Superlattice of three kinds of layer, with ε₁, ε₂, ε₃, ε₄, ε₅ and ε₆

An infinite stack has layers of kinds A, B and C. A bracket is 1 if the layers that end at i match it, forwards or backwards, and 0 otherwise, where a dot matches any layer. The energy is the sum over i of w = ε₁[C] + ε₂[AB] + ε₃[AC] + ε₄[BC] + ε₅[A.A] + ε₆[BAC]. Bound the least energy per layer, E₀, over all sequences, for (ε₁, ε₂, ε₃, ε₄, ε₅, ε₆) = (−1, −4, −2, 5, 4, −3), (2, −1, −2, 2, 2, −2) and (3, −1, 5, −2, 3, 3).

A sequence is a walk v → v′ on 9 states, the last two symbols, and w(x) is the cost of appending x. For any function u, u(v′) − u(v) telescopes, so E₀ ≥ min [w + u(v′) − u(v)] over all steps. Any cycle's mean cost is an upper bound, and the best u reaches the minimum mean cycle.

For (−1, −4, −2, 5, 4, −3), no step is cheaper than appending B to CA, so E₀ ≥ −4 − 3 = −7. Let fₖ(v) = min [w + fₖ₋₁(v′)], with f₀ = 0, be the least cost of k steps from v.

v | w(A) | w(B) | w(C) | f₁ | f₂ | f₃ | f₄
AA | 4 | −4 | −3 | −4 | −4 | −10 | −14
AB | 0 | 0 | 4 | 0 | −6 | −10 | −11
AC | 2 | 5 | −1 | −1 | −5 | −10 | −11
BA | 0 | −4 | −6 | −6 | −7 | −11 | −16
BB | −4 | 0 | 4 | −4 | −10 | −11 | −15
BC | −2 | 5 | −1 | −2 | −9 | −10 | −15
CA | 0 | −7 | −3 | −7 | −7 | −13 | −17
CB | −4 | 0 | 4 | −4 | −10 | −11 | −15
CC | −2 | 5 | −1 | −2 | −9 | −10 | −15

Cutting the walk into free pieces of k steps gives E₀ ≥ min fₖ/k = −7, −5, −13/3, −17/4. Karp's algorithm finds the cycle (ABBACC), which gives E₀ ≤ −10/3, leaving gaps of 47%, 21%, 13%, 12%. Gaps are relative to the full range of the energy per layer, from the minimum to the maximum mean cycle, 47/6. Take u = min [fₖ + (10/3)k] over k = 0 to 4. Then no excess Δ = w + u(v′) − u(v) + 10/3 is negative:

v | u | Δ(A) | Δ(B) | Δ(C)
AA | −2/3 | 22/3 | 0 | 1
AB | 0 | 2/3 | 0 | 5
AC | 0 | 5/3 | 5 | 0
BA | −8/3 | 16/3 | 2 | 0
BB | −10/3 | 0 | 10/3 | 25/3
BC | −7/3 | 0 | 22/3 | 7/3
CA | −11/3 | 19/3 | 0 | 4
CB | −10/3 | 0 | 10/3 | 25/3
CC | −7/3 | 0 | 22/3 | 7/3

Δ vanishes along CC → CA → AB → BB → BA → AC → CC, which repeats (ABBACC), so E₀ = (ε₁ + ε₂ + ε₃ + ε₆)/3 = −10/3. No other cycle ties. A cheapest fault, …(ABBACC) ABACC (ABBACC)…, pays 2/3 on AB → BA. Now vary ε₆ alone. As E₀ is concave, certificates at the crossings and limits (not shown) prove the whole table.

a ground state | E₀ | range
(ABAC) | (2ε₆ − 5)/4 | ε₆ ≤ −15/2
(ABACC) | (2ε₆ − 10)/5 | −15/2 ≤ ε₆ ≤ −5
(ABBACC) | (ε₆ − 7)/3 | −5 ≤ ε₆ ≤ −1
(ABB) | −8/3 | ε₆ ≥ −1

For (2, −1, −2, 2, 2, −2), no step is cheaper than appending B to CA, so E₀ ≥ −1 − 2 = −3.

v | w(A) | w(B) | w(C) | f₁ | f₂ | f₃ | f₄
AA | 2 | −1 | 0 | −1 | −1 | −3 | −4
AB | 1 | 0 | 4 | 0 | −1 | −3 | −4
AC | 0 | 2 | 2 | 0 | −3 | −3 | −4
BA | 0 | −1 | −2 | −2 | −2 | −5 | −5
BB | −1 | 0 | 4 | −1 | −3 | −3 | −6
BC | −2 | 2 | 2 | −2 | −5 | −5 | −6
CA | 0 | −3 | 0 | −3 | −3 | −4 | −6
CB | −1 | 0 | 4 | −1 | −3 | −3 | −6
CC | −2 | 2 | 2 | −2 | −5 | −5 | −6

So E₀ ≥ min fₖ/k = −3, −5/2, −5/3, −3/2. Karp's algorithm finds the cycle (ABBAC), which gives E₀ ≤ −6/5, leaving gaps of 43%, 31%, 11%, 7.1%. Gaps are relative to the full range, 21/5. Take u = min [fₖ + (6/5)k] over k = 0 to 4. Then no excess Δ = w + u(v′) − u(v) + 6/5 is negative:

v | u | Δ(A) | Δ(B) | Δ(C)
AA | 0 | 16/5 | 1/5 | 3/5
AB | 0 | 4/5 | 0 | 13/5
AC | −3/5 | 0 | 13/5 | 6/5
BA | −7/5 | 13/5 | 8/5 | 0
BB | −6/5 | 0 | 6/5 | 19/5
BC | −13/5 | 0 | 23/5 | 16/5
CA | −9/5 | 3 | 0 | 12/5
CB | −6/5 | 0 | 6/5 | 19/5
CC | −13/5 | 0 | 23/5 | 16/5

Δ vanishes along AC → CA → AB → BB → BA → AC, which repeats (ABBAC), so E₀ = (ε₁ + 2ε₂ + 2ε₃ + ε₅ + 2ε₆)/5 = −6/5. No other cycle ties. A cheapest fault, …(ABBAC) ABAC (ABBAC)…, pays 4/5 on AB → BA. Now vary ε₅ alone.

a ground state | E₀ | range
(A) | ε₅ | ε₅ ≤ −4
(ABAC) | (ε₅ − 4)/2 | −4 ≤ ε₅ ≤ 4/3
(ABBAC) | (ε₅ − 8)/5 | 4/3 ≤ ε₅ ≤ 3
(ABBACC) | −1 | ε₅ ≥ 3

For (3, −1, 5, −2, 3, 3), no step is cheaper than appending B to AC, so E₀ ≥ −2.

v | w(A) | w(B) | w(C) | f₁ | f₂ | f₃ | f₄
AA | 3 | −1 | 8 | −1 | −1 | −2 | −3
AB | 2 | 0 | 1 | 0 | −1 | −2 | −3
AC | 8 | −2 | 3 | −2 | −3 | −4 | −4
BA | 0 | −1 | 11 | −1 | −1 | −2 | −3
BB | −1 | 0 | 1 | −1 | −2 | −2 | −3
BC | 5 | −2 | 3 | −2 | −3 | −4 | −4
CA | 0 | 2 | 8 | 0 | −1 | −1 | −2
CB | −1 | 0 | 1 | −1 | −2 | −2 | −3
CC | 5 | −2 | 3 | −2 | −3 | −4 | −4

So E₀ ≥ min fₖ/k = −2, −3/2, −4/3, −1. Karp's algorithm finds the cycle (ABCB), which gives E₀ ≤ −3/4, leaving gaps of 14%, 8.6%, 6.7%, 2.9%. Gaps are relative to the full range, 35/4. Take u = min [fₖ + (3/4)k] over k = 0 to 4. Then no excess Δ = w + u(v′) − u(v) + 3/4 is negative:

v | u | Δ(A) | Δ(B) | Δ(C)
AA | −1/4 | 15/4 | 0 | 29/4
AB | 0 | 5/2 | 1/4 | 0
AC | −7/4 | 21/2 | 0 | 15/4
BA | −1/4 | 3/4 | 0 | 41/4
BB | −1/2 | 0 | 3/4 | 1/2
BC | −7/4 | 15/2 | 0 | 15/4
CA | 0 | 1/2 | 11/4 | 7
CB | −1/2 | 0 | 3/4 | 1/2
CC | −7/4 | 15/2 | 0 | 15/4

Δ vanishes along CB → BA → AB → BC → CB, which repeats (ABCB), so E₀ = (ε₁ + 2ε₂ + 2ε₄)/4 = −3/4. No other cycle ties. A cheapest fault, …(ABCB) ABBABCB (ABCB)…, pays 1/4 on AB → BB. Now vary ε₂ alone.

a ground state | E₀ | range
(AB) | (3 + 2ε₂)/2 | ε₂ ≤ −9/2
(ABB) | 2ε₂/3 | −9/2 ≤ ε₂ ≤ −3/2
(ABCB) | (2ε₂ − 1)/4 | −3/2 ≤ ε₂ ≤ −1/2
(BC) | −1/2 | ε₂ ≥ −1/2